A Delsarte–Yudin test of 9 mutually unbiased real bases in dimension 16 as a ground state of 1/(r² + 1) on ℝP¹⁵

N = 144 undirected axes in ℝ¹⁶ act as classical particles. Two at an angle θ have the distance r = sin θ. The energy E sums 1/(r² + 1) over all 10296 pairs, and E₀ is its minimum. The candidate is all 9 mutually unbiased bases that are known to exist here.

Bounds are rounded outwards (lower ones down, upper ones up).

A vector is orthogonal to the 15 others of its basis, and has squared overlap 1/16 with the 128 in other bases.

With t = cos²θ, a pair has f(t) = 1/(2 − t). The zonal polynomials of ℝP¹⁵ are P₁ = (16t − 1)/15, P₂ = (120t² − 36t + 1)/85, P₃ = (704t³ − 440t² + 60t − 1)/323, … Decimals are calculated from unrounded values, and then rounded.
t | partners n | f | P₁ | P₂ | P₃
0 | 15 | 1/2 | −1/15 | 1/85 | −1/323
1/16 | 128 | 16/31 | 0 | −5/544 | 77/20672
So E/N = ½ Σ n f = 4561/124. The candidate's structure factors S_k = 1 + Σ n P_k are S₁ = 0, S₂ = 0, S₃ = 462/323, so it's a 2-design. Any configuration's S_k are sums of squares, and for h = Σ c_k P_k,
2E/N = 144c₀ − h(1) + Σ n (f − h) + Σ_(k≥1) c_k S_k.
A bound needs h ≤ f and c₁, c₂, … ≥ 0.

Equality needs h to touch f at each of the candidate's values of t, tangentially except at 0. That takes degree 2, which the design's strength covers. The divided differences of f at 0, 1/16, 1/16 are
order 0: 1/2, 16/31, 16/31
order 1: 8/31, 256/961
order 2: 128/961
Newton's products expand as
t = 1/16 + (15/16) P₁
t(t − 1/16) = 5/768 + (57/256) P₁ + (17/24) P₂
So h = 2981/5766 + (261/961) P₁ + (272/2883) P₂. The slack f − h = (128/961)t(t − 1/16)²/(2 − t) is nonnegative on [0, 1).

Hence E₀/N ≥ (144c₀ − h(1))/2 = (144 × 2981/5766 − 1697/1922)/2. Both slack sums vanish exactly on the candidate, so it is a ground state, and 36.782258 ≤ E₀/N ≤ 36.782259. Newton's products have no negative coefficient on P₁, P₂, …, so the proof works for every f with nonnegative derivatives: the candidate is universally optimal in Cohn and Kumar's sense.

Lower degrees give 36.7787 (degree 1, contacts at 0.056).